Zero-point energy of ¹¹⁵In¹⁹F from local energies

The ¹Σ⁺ state of ¹¹⁵In¹⁹F, not rotating, is modelled in cm⁻¹ on the whole line by

H = −2.647 d²/dx² + V, V = 27990y² − 1400y³ + 2800y⁴, y = 1 − e⁻ˣ < 1.

Here x = 1.6(r − 1.988) for a bond length r in Å, and the reduced mass 16.303 u gives the kinetic coefficient K = 2.647. V was fitted to CCSD(T)/def2-TZVPP energies from 1.79 to 2.38 Å (rms error 2 cm⁻¹ about its unrounded minimum) and made to keep a single well outside that range; the rounded numbers define H.

Enclose the lowest eigenvalue E₀, and test the spectroscopic formulas for ¹¹⁵In¹⁹F against it. All claims are about this model, not about experiment.

Bounds, including any figure marked "at least", are rounded outwards (lower ones down, upper ones up). Slacks and percentages come from the printed numbers.

Expanding, V = 27990(x² − 1.05x³ + 0.7584x⁴ + …). Perturbation theory then gives levels Y₀₀ + ωₑ(v + ½) − ωₑxₑ(v + ½)², with ωₑ = 2√(2.647·27990) = 544.38784, ωₑxₑ = 2.46082 and Dunham's constant Y₀₀ = 0.11440.

A Morse curve D(y − η)² has levels (2v + 1)√(KD)(1 − η) − K(v + ½)². With D = 27835 and η = 9×10⁻⁵, V minus that curve is about −0.0002255 + 5.01y + 155y² − 1400y³ + 2800y⁴, which is at least −0.037 (lowest at y = −0.014). So

E₀ ≥ √(2.647·27835)·0.99991 − 2.647/4 − 0.037 ≥ 270.71.

For A = d/dx + W(y), H = K A†A + U with U = V − KW² + K(1 − y)dW/dy, so E₀ ≥ min U. A linear W repeats the Morse comparison. A term wy² in W would cancel the −1400y³ at w ≈ −2.57, and keeps U bounded below for |w| < √(2800/2.647) = 32.5. Take

W = −0.52494 + 102.89y − 2.56y²,
U ≈ 271.62 + 0.03217y − 25.64y² − 5.569y³ + 2783y⁴.

U has minima 271.561 at y = −0.067 and 271.562 at y = 0.068, so E₀ ≥ 271.56. That removes 87% of the Morse bound's slack. It is still 0.13 under the best upper bound below, 271.6920082. In an uncertified grid solution the discarded K⟨A†A⟩ accounts for 0.00018 cm⁻¹, and the rest is the mean of U above the bound.

From above, take φ = exp(−102.46x − 103e⁻ˣ). Integrating by parts, 206⟨yⁿ⁺¹⟩ = (1.08 − n)⟨yⁿ⟩ + n⟨yⁿ⁻¹⟩, so ⟨y⟩ = 0.005243, ⟨y²⟩ = 0.00485640494, ⟨y³⟩ = 2.9211×10⁻⁵ and ⟨y⁴⟩ = 7.04521×10⁻⁵. The kinetic energy is 2.647·102.46/2, and

E₀ ≤ ⟨H⟩ ≈ 135.605810 + 135.930774 − 0.040896 + 0.197266, at most 271.69296.

The local energy Hφ/φ ≈ 271.869 + 21.81y − 92.02y² − 1400y³ + 2800y⁴ has variance σ² = 1.6645. Also V ≥ 27870(y − 0.0003)² − 1, which puts E₁ above 807.6. Temple's inequality, E₀ ≥ ⟨H⟩ − σ²/(E₁ − ⟨H⟩), then lowers ⟨H⟩ by 1.6645/(807.6 − 271.69296) ≈ 0.003106, to E₀ ≥ 271.68984.

Now multiply φ by a polynomial F(y). Any positive ψ gives Barta's bound E₀ ≥ min Hψ/ψ, which is the factorization with W = −ψ′/ψ; a linear program chooses F for it. Temple's bound uses the F of lowest energy (Ritz's). Each slack is the distance below 271.6920082, relative to the anharmonic shift |E₀ − ωₑ/2| = 0.502.

degree ≤ | Barta | slack | Temple | slack | Ritz (upper) | time
0 | 247.93 | 4730% | 271.68984 | 0.43% | 271.69296 | 200 ms
2 | 270.27 | 283% | 271.6898 | 0.44% | 271.69295 | 400 ms
4 | 271.58 | 22% | 271.6920068 | 0.00028% | 271.6920085 | 500 ms
6 | 271.69122 | 0.16% | 271.6920081 | 2.0×10⁻⁵% | 271.6920082 | 800 ms
8 | 271.691971 | 0.0074% | 271.6920081 | 2.0×10⁻⁵% | 271.6920082 | 1.3 s

Barta's certificate for degree ≤ 4 is F = 1 − 0.01506y + 0.044y² + 0.887y³ + 0.39y⁴. Its local energy dips to 271.589 at y = −0.070 and 271.590 at y = 0.068, while φ has an rms width of 0.069 in y. Sturm's theorem shows that neither F nor (H − 271.58)(Fφ)/φ has a root with y ≤ 1.

Barta's bound passes Temple's for φ alone at degree 6. For ¹¹⁵In¹⁹F the best enclosure is 271.6920081 ≤ E₀ ≤ 271.6920082 cm⁻¹. Hence ωₑ/2 = 272.194 is too high by at least 0.50, ωₑ/2 − ωₑxₑ/4 = 271.579 is too low by at least 0.11 and ωₑ/2 − ωₑxₑ/4 + Y₀₀ = 271.69312 is too high by at least 0.0011.

Gaps and ratios use the printed bounds unless stated. Intermediate decimals and uncertified values are each rounded from full precision, but the tested formulas use the printed constants. The final lower bound is the table's at degree 6, and the worked certificates are lower rungs.